Two-sided bounds on the ionization energies of iodine monochloride

Iodine monochloride, ICl, has a bond of 2.35 Å, with z pointing from I to Cl. Ĥ is the Coulomb Hamiltonian of 10 electrons (32 more are frozen) in 8 orbitals: 9σ² 4π⁴ 5π⁴ of Hartree–Fock (RHF) in def2-TZVP (whose core potential replaces a further 28 electrons, not counted in the labels), and the span of their 3 most occupied MP2 natural virtuals. Its rounded integrals define a finite-basis problem, not the continuum one. Energies are in eV, with totals counted from E(RHF) = −756.165 Eh. The Fock levels are 9σ −14.33, 4π −13.80, 5π −10.58, 10σ 1.99 and 6π 12.64. Percentages are uncertified weights of vectors in excitations i → a of the RHF determinant (only the largest are listed).

ψ is the lowest of 326 ¹A₁ states (in C₂v). Bound the vertical ionization energies I₁ ≤ I₂ ≤ …, counted within each symmetry, to ²B₂ and ²A₁ states of ICl⁺ in the same orbitals, with trial spaces of up to n + 1 holes and n particles (1h, 2h1p, …) and sharp floors under higher levels. Bounds are rounded outwards. Widths are taken from the printed bounds; other table entries, intermediate steps and diagnostics use unrounded values.

As exceptions, the intervals for I + ε and comparisons between bounds come from the printed numbers. In the tables, the Ritz value θ₁ is an upper bound, and so is rounded up.

A converged Temple bound fixes ψ's energy at −1.2344. Counted from there, Ritz values θ_j are upper bounds on I_j. Let W be the Gram matrix of their residuals, with W₁₁ = σ₁². Let β_m be level m + 1, rounded down after an untimed diagonalization and proved by a Cholesky factorization, so that I_(m+1) ≥ β_m. If θ_m < β_m, the eigenvalues of the m×m matrix θ_j δ_jk − W_jk/√((β_m − θ_j)(β_m − θ_k)) are lower bounds on I₁ to I_m (Lehmann; Temple for m = 1).

²B₂ has 602 states, beginning with 94% 5π hole, 90% 4π hole, 96% 9σ 5π → 10σ and 55% 5π³ → 10σ², and β₁ = 12.85, β₂ = 17.94 and β₃ = 18.80. The bare 5π hole has θ = 10.581 + 1.234, and 26% of its variance is from 2h1p terms; its largest part is 19% 4π² 5π → 6π². At 3h2p, θ₁ = 10.227, θ₂ = 12.970, W₁₁ = 3.585, W₂₂ = 5.108 and |W₁₂| = 0.7940. Temple gives I₁ ≥ 10.227 − 3.585/(12.85 − 10.227) ≈ 8.86. For m = 2 the diagonal is 10.227 − 3.585/7.713 = 9.76 and 12.970 − 5.108/4.970 = 11.94, and the coupling 0.7940/√(7.713×4.970) = 0.128, so I₁ ≥ 9.75 and I₂ ≥ 11.94.
space | size | ms | θ₁ | σ₁ | I₁ ≥ (m = 1) | I₁ ≥ (m = 2) | I₁ ≥ (m = 3) | I₂ without β₁
1h | 2 | 0.6 | 11.82 | 7.06 | −36.39 | −5.01 | – | [3.77, 15.03]
2h1p | 23 | 0.8 | 11.13 | 5.59 | −6.95 | 5.82 | −27.31 | [8.54, 13.62]
3h2p | 123 | 1 | 10.23 | 1.89 | 8.86 | 9.75 | −4.50 | [11.94, 12.97]
4h3p | 327 | 5 | 10.18 | 1.15 | 9.68 | 10.00 | 10.02 | [12.73, 12.88]
5h4p | 517 | 14 | 10.1578 | 0.186 | 10.1449 | 10.1532 | 10.1537 | [12.8528, 12.8604]
6h5p | 590 | 18 | 10.1574 | 0.0935 | 10.1541 | 10.1562 | 10.1563 | [12.8590, 12.8598]
At 2h1p, m = 2 is 3.4 times as tight as Temple. At 3h2p, m = 3 is 11 times looser than Temple.

²A₁ has 580 states, beginning with 73% 5π² → 10σ, 53% 5π² → 10σ, 71% 9σ hole and 97% 4π 5π → 10σ, and β₁ = 14.53, β₂ = 14.66 and β₃ = 16.16. The bare 9σ hole has θ = 14.329 + 1.234, and 13% of its variance is from 2h1p terms; its largest part is 36% 9σ 4π² → 6π². At 4h3p, Temple gives I₁ ≥ 14.205 − 0.8707²/(14.53 − 14.205) ≈ 11.87.
space | size | ms | θ₁ | σ₁ | I₁ ≥ (m = 1) | I₁ ≥ (m = 2) | I₁ ≥ (m = 3) | I₃ without β₂
1h | 1 | 0.5 | 15.57 | 5.08 | – | – | – | –
2h1p | 18 | 0.7 | 14.99 | 4.68 | – | – | −9.84 | [−3.64, 15.30]
3h2p | 114 | 1 | 14.62 | 3.97 | – | – | 1.57 | [13.31, 15.00]
4h3p | 316 | 5 | 14.21 | 0.871 | 11.87 | 8.92 | 13.81 | [14.42, 14.67]
5h4p | 501 | 12 | 14.193 | 0.326 | 13.876 | 13.964 | 14.138 | [14.636, 14.662]
6h5p | 572 | 17 | 14.1909 | 0.0484 | 14.1839 | 14.1858 | 14.1896 | [14.6606, 14.6608]
At 4h3p, m = 3 is 5.8 times as tight as Temple. At 4h3p, m = 2 is 2.3 times looser than Temple.

The best bounds, including those from β, compare with Koopmans' theorem (ε is the Fock level, as rounded) as follows, for the distinct tabulated levels enclosed to within 2 eV:
state | largest part | I | width/I | Koopmans' −ε | I + ε
1 ²B₂ | 94% 5π hole | [10.1563, 10.1574] | 0.011% | 10.58 | [−0.4237, −0.4226]
2 ²B₂ | 90% 4π hole | [12.8590, 12.8598] | 0.0062% | 13.80 | [−0.9410, −0.9402]
1 ²A₁ | 73% 5π² → 10σ | [14.1896, 14.1909] | 0.0092% | – | –
3 ²A₁ | 71% 9σ hole | [14.6606, 14.6608] | 0.0014% | 14.33 | [0.3306, 0.3308]